Electron capture from He⁺ (n = 2) into Al¹²⁺ (n = 10)

An electron in ℝ³ has H = −½Δ − 13/r_A − 2/r_B in atomic units, with A and B fixed R apart. In ξ = (r_A+r_B)/R and η = (r_B−r_A)/R, the level 10lσ of AlHe¹⁴⁺ has axial angular momentum m = 0, one node in ξ and 8 nodes in η, and 11mσ has one more in η (the names are those of the united atom). How close do their energies E come for 20 ≤ R ≤ 35?

Bounds are rounded outwards (lower ones down, upper ones up). Percentages and the tables' bounds on the gap come from the printed numbers.

A's n = 10 parabolic state with n₁ = 1, n₂ = 8 has E ≈ −0.8450 − 2/R − 210/(13R²) − 1500/(13R³), and B's n = 2 state with n₂ = 0 has E ≈ −1/2 − 13/R + 39/(2R²) − 39/(2R³). To order 1/R these uncertified curves meet at 11/(69/200) = 31.9, and with all their terms at 27.8. Their combinations have 8 + 0 = 8 or 9 nodes in η.

With E = −2p²/R², 2r_Ar_B(H−E) is the sum of X = −∂(ξ²−1)∂ + p²(ξ²−1) − 15Rξ on ξ > 1 and Y = −∂(1−η²)∂ + p²(1−η²) − 11Rη on |η| < 1. Both levels use X's second eigenvalue α, with Y's ninth or tenth β. Those never coincide, so 10lσ and 11mσ can't cross. As α + β grows with p and vanishes at a level, the level is above a trial energy exactly when α + β > 0 there. On Laguerre and Legendre series, X and Y are diagonal plus a sum of squares. Dropping the squares beyond a cut gives exact floors under α and β, and zeroing the coefficients beyond it gives ceilings.
At R = 27.7417 and p = 19.0724, 10lσ has α ≤ −332.8007 and β ≤ 332.7996, so α + β ≤ −0.0011, and 11mσ has α ≥ −332.8008 and β ≥ 332.8011, so α + β ≥ 0.0003. In Y, 363.8(1−η²) − 305.2η crests at η = −0.42 with the value 427.8, 95.0 above 10lσ's β ≈ 332.8, so the electron has to tunnel from B to A.

At 27.7417, cuts at N Laguerre and L Legendre terms give:
N | L | 10lσ | 11mσ | apart by at least | time
3 | 24 | [−1.19, −0.94] | [−1.03, −0.90] | overlap | 20 ms
4 | 27 | [−0.961, −0.945] | [−0.947, −0.940] | overlap | 20 ms
4 | 30 | [−0.9469, −0.9452] | [−0.9463, −0.9451] | overlap | 30 ms
5 | 33 | [−0.945331, −0.945314] | [−0.945321, −0.945306] | overlap | 30 ms
6 | 36 | [−0.94531647, −0.94531636] | [−0.94530847, −0.94530836] | 0.00000789 | 30 ms
7 | 36 | [−0.94531639, −0.94531637] | [−0.94530839, −0.94530837] | 0.00000798 | 30 ms

From 20 to 35 the two trade places. The last column has each one's probability (uncertified) of being on B's side of the crest in Y's potential.
R | 10lσ | 11mσ | gap ≤ | on B
20 | [−1.108, −1.107] | [−1.010, −1.009] | 0.099 | >0.99, 0.01
27.74 | [−0.945340, −0.945339] | [−0.945321, −0.945320] | 2.0×10⁻⁵ | 0.95, 0.05
27.741 | [−0.945325, −0.945324] | [−0.945315, −0.945314] | 1.1×10⁻⁵ | 0.83, 0.17
27.7417 | [−0.945316376, −0.945316375] | [−0.945308376, −0.945308375] | 8.01×10⁻⁶ | 0.49, 0.51
27.7422 | [−0.9453121, −0.9453120] | [−0.9453026, −0.9453025] | 9.6×10⁻⁶ | 0.22, 0.78
27.743 | [−0.945308, −0.945307] | [−0.945292, −0.945291] | 1.7×10⁻⁵ | 0.07, 0.93
35 | [−0.919, −0.918] | [−0.857, −0.856] | 0.063 | <0.01, >0.99

A table says nothing between its rows, but the product RE falls as R grows, by the virial theorem. So on a stretch [x, y] the gap is at least (y × 11mσ's floor at y − x × 10lσ's ceiling at x)/y. For instance,
on [32.9, 35], (32.9×0.924 − 35×0.857)/35 ≥ 0.0115;
on [31.5, 32.9], (31.5×0.929 − 32.9×0.879)/32.9 ≥ 0.0104;
on [30.5, 31.5], (30.5×0.933 − 31.5×0.895)/31.5 ≥ 0.00838;
on [27.74174, 27.74184], (27.74174×0.9453159 − 27.74184×0.9453069)/27.74184 ≥ 5.59×10⁻⁶;
on [27.741641, 27.74174], (27.741641×0.9453169 − 27.74174×0.945308)/27.74174 ≥ 5.52×10⁻⁶;
on [27.74154, 27.741641], (27.74154×0.945318 − 27.741641×0.945309)/27.741641 ≥ 5.55×10⁻⁶;
on [22.1, 23.7], (22.1×1.052 − 23.7×0.971)/23.7 ≥ 0.00997;
on [20, 22.1], (20×1.107 − 22.1×0.985)/22.1 ≥ 0.0168.
69 stretches prove a gap of at least 5.00×10⁻⁶, 103 stretches (3.2 s) prove 7.50×10⁻⁶, and 169 stretches (5.2 s) prove 7.90×10⁻⁶. So the least gap is in [7.90×10⁻⁶, 8.01×10⁻⁶], which fixes it to 1.4%; its top end is 0.0016% of He⁺'s n = 2 binding energy.

The slopes of the two series differ by 11/R² − 71.3/R³ − 288/R⁴ = 0.0105 at R = 27.7. With that, Landau–Zener theory (no bound) gives even odds of capture in one passage at the radial speed π(8.01×10⁻⁶)²/(2 ln 2 × 0.0105) = 1.4×10⁻⁸.